Landau levels with both Rashba and Dresselhaus coupling

An electron in the continuum plane has H = ½π² + 0.4(σ_xπ_y − σ_yπ_x) + ½(σ_xπ_x − σ_yπ_y) + 0.25σ_z, with π = p + 0.25(−y, x) for a field B = 0.5, Pauli matrices σ and ħ = m = e = 1. With n the Landau index, the parity (−1)ⁿσ_z is conserved. Enclose E, the lowest Landau level of parity −1.

Bounds, including intermediate ones, are rounded outwards (lower ones down, upper ones up). Relative gaps and percentages come from the printed numbers.

The state (n, σ_z) has energy ½(n + ½) + 0.25σ_z. The Rashba term joins (n, ↑) to (n + 1, ↓), with the squared element 2·0.5·0.4²(n + 1) = 0.16(n + 1). The Dresselhaus term joins (n, ↓) to (n + 1, ↑), with 0.25(n + 1). The sector is a chain with energies aᵢ and bonds bᵢ from i to i + 1:
i | n, spin | aᵢ | bᵢ²
0 | 0, ↓ | 0 | 0.25
1 | 1, ↑ | 1 | 0.32
2 | 2, ↓ | 1 | 0.75
3 | 3, ↑ | 2 | 0.64
4 | 4, ↓ | 2 | 1.25
5 | 5, ↑ | 3 | 0.96
6 | 6, ↓ | 3 | 1.75
7 | 7, ↑ | 4 | 1.28
8 | 8, ↓ | 4 | 2.25
9 | 9, ↑ | 5 | 1.6

Completing the square on the lowering operator leaves 0.25 + 0.25 − 0.32 = 0.18 for ↑ and 0.25 − 0.25 − 0.5 = −0.5 for ↓, so H ≥ −0.5.

Cutting the chain gives upper bounds. For lower bounds, Cauchy–Schwarz trades each bond b of the tail for shifts −w and −b²/w of its two sites. If the tail then stays above ε, there are at most as many levels below ε as negative pivots dᵢ = aᵢ − ε − bᵢ²/dᵢ₊₁.

Keep 4 sites, with w alternating between 0.37 and 0.5 from b₃ on. Site 4 becomes 2 − 0.5 − 0.64/0.37 ≥ −0.2298, and site 5 becomes 3 − 0.37 − 1.25/0.5 ≥ 0.1300. Every two sites these rise by 0.14 and 0. At ε = −0.2745:
  d₃ = 2.2745 − 0.37 ≈ 1.9045
  d₂ = 1.2745 − 0.75/1.9045 ≈ 0.8807
  d₁ = 1.2745 − 0.32/0.8807 ≈ 0.91115
  d₀ = 0.2745 − 0.25/0.91115 ≈ 0.00012
With no negative pivots, E ≥ −0.2745. The plain cut at ε = −0.2692 has
  d₃ = 2.2692
  d₂ = 1.2692 − 0.75/2.269 ≈ 0.9387
  d₁ = 1.2692 − 0.32/0.9387 ≈ 0.9283
  d₀ = 0.2692 − 0.25/0.9283 ≈ −0.00011
With one negative pivot, E ≤ −0.2692.

Keep 8 sites, with w alternating between 0.34 and 0.5 from b₇ on. Site 8 becomes 4 − 0.5 − 1.28/0.34 ≥ −0.2647059, and site 9 becomes 5 − 0.34 − 2.25/0.5 ≥ 0.1600000. Every two sites these rise by 0.059 and 0. At ε = −0.2740037:
  d₇ = 4.2740037 − 0.34 ≈ 3.9340037
  d₆ = 3.2740037 − 1.75/3.9340037 ≈ 2.829164261
  d₅ = 3.2740037 − 0.96/2.829164261 ≈ 2.9346808783
  d₄ = 2.2740037 − 1.25/2.9346808783 ≈ 1.8480630094
  d₃ = 2.2740037 − 0.64/1.8480630094 ≈ 1.9276951614
  d₂ = 1.2740037 − 0.75/1.9276951614 ≈ 0.8849380349
  d₁ = 1.2740037 − 0.32/0.8849380349 ≈ 0.9123964604
  d₀ = 0.2740037 − 0.25/0.9123964604 ≈ 0.0000000066
With no negative pivots, E ≥ −0.2740037. The plain cut at ε = −0.2740017 has
  d₇ = 4.2740017
  d₆ = 3.2740017 − 1.75/4.2740017 ≈ 2.86454936
  d₅ = 3.2740017 − 0.96/2.86454936 ≈ 2.93887045
  d₄ = 2.2740017 − 1.25/2.93887045 ≈ 1.84866822
  d₃ = 2.2740017 − 0.64/1.84866822 ≈ 1.927806535
  d₂ = 1.2740017 − 0.75/1.927806535 ≈ 0.884958512
  d₁ = 1.2740017 − 0.32/0.884958512 ≈ 0.912402828
  d₀ = 0.2740017 − 0.25/0.912402828 ≈ −0.000000081
With one negative pivot, E ≤ −0.2740017.

In exact arithmetic, with gaps relative to the cyclotron energy 0.5:
sites | first w | lower | upper | relative gap | seconds
1 | 0.5 | −0.51 | 0.01 | 1.0 | 0.03
2 | 0.41 | −0.286 | −0.207 | 0.16 | 0.03
3 | 0.5 | −0.285 | −0.251 | 0.068 | 0.04
4 | 0.37 | −0.2745 | −0.2692 | 0.011 | 0.04
5 | 0.5 | −0.2743 | −0.2729 | 0.0028 | 0.04
6 | 0.35 | −0.27401 | −0.27386 | 3.0e-4 | 0.03
8 | 0.34 | −0.2740037 | −0.2740017 | 4.0e-6 | 0.04
10 | 0.34 | −0.274003666 | −0.274003649 | 3.4e-8 | 0.04

The eigenstate's weights on sites 0 to 7 are about 0.6881, 0.2067, 0.0844, 0.0170, 0.0032, 4.6e-4, 5.6e-5 and 6.3e-6 (uncertified). They give ⟨σ_z⟩ ≈ −0.552. Second-order perturbation theory from site 0 gives 0 − 0.25/1 ≈ −0.2500, which is above the best upper bound by 4.8% of 0.5.

The first three levels of each parity:
parity | level | lower | upper
+1 | 1 | −0.14718 | −0.14717
+1 | 2 | 0.44649 | 0.44650
+1 | 3 | 0.79281 | 0.79282
−1 | 1 | −0.27401 | −0.27400
−1 | 2 | 0.22949 | 0.22950
−1 | 3 | 0.87157 | 0.87158
The ground level has parity −1, and the first gap lies between 0.12682 and 0.12684, against 0.5 without spin–orbit coupling.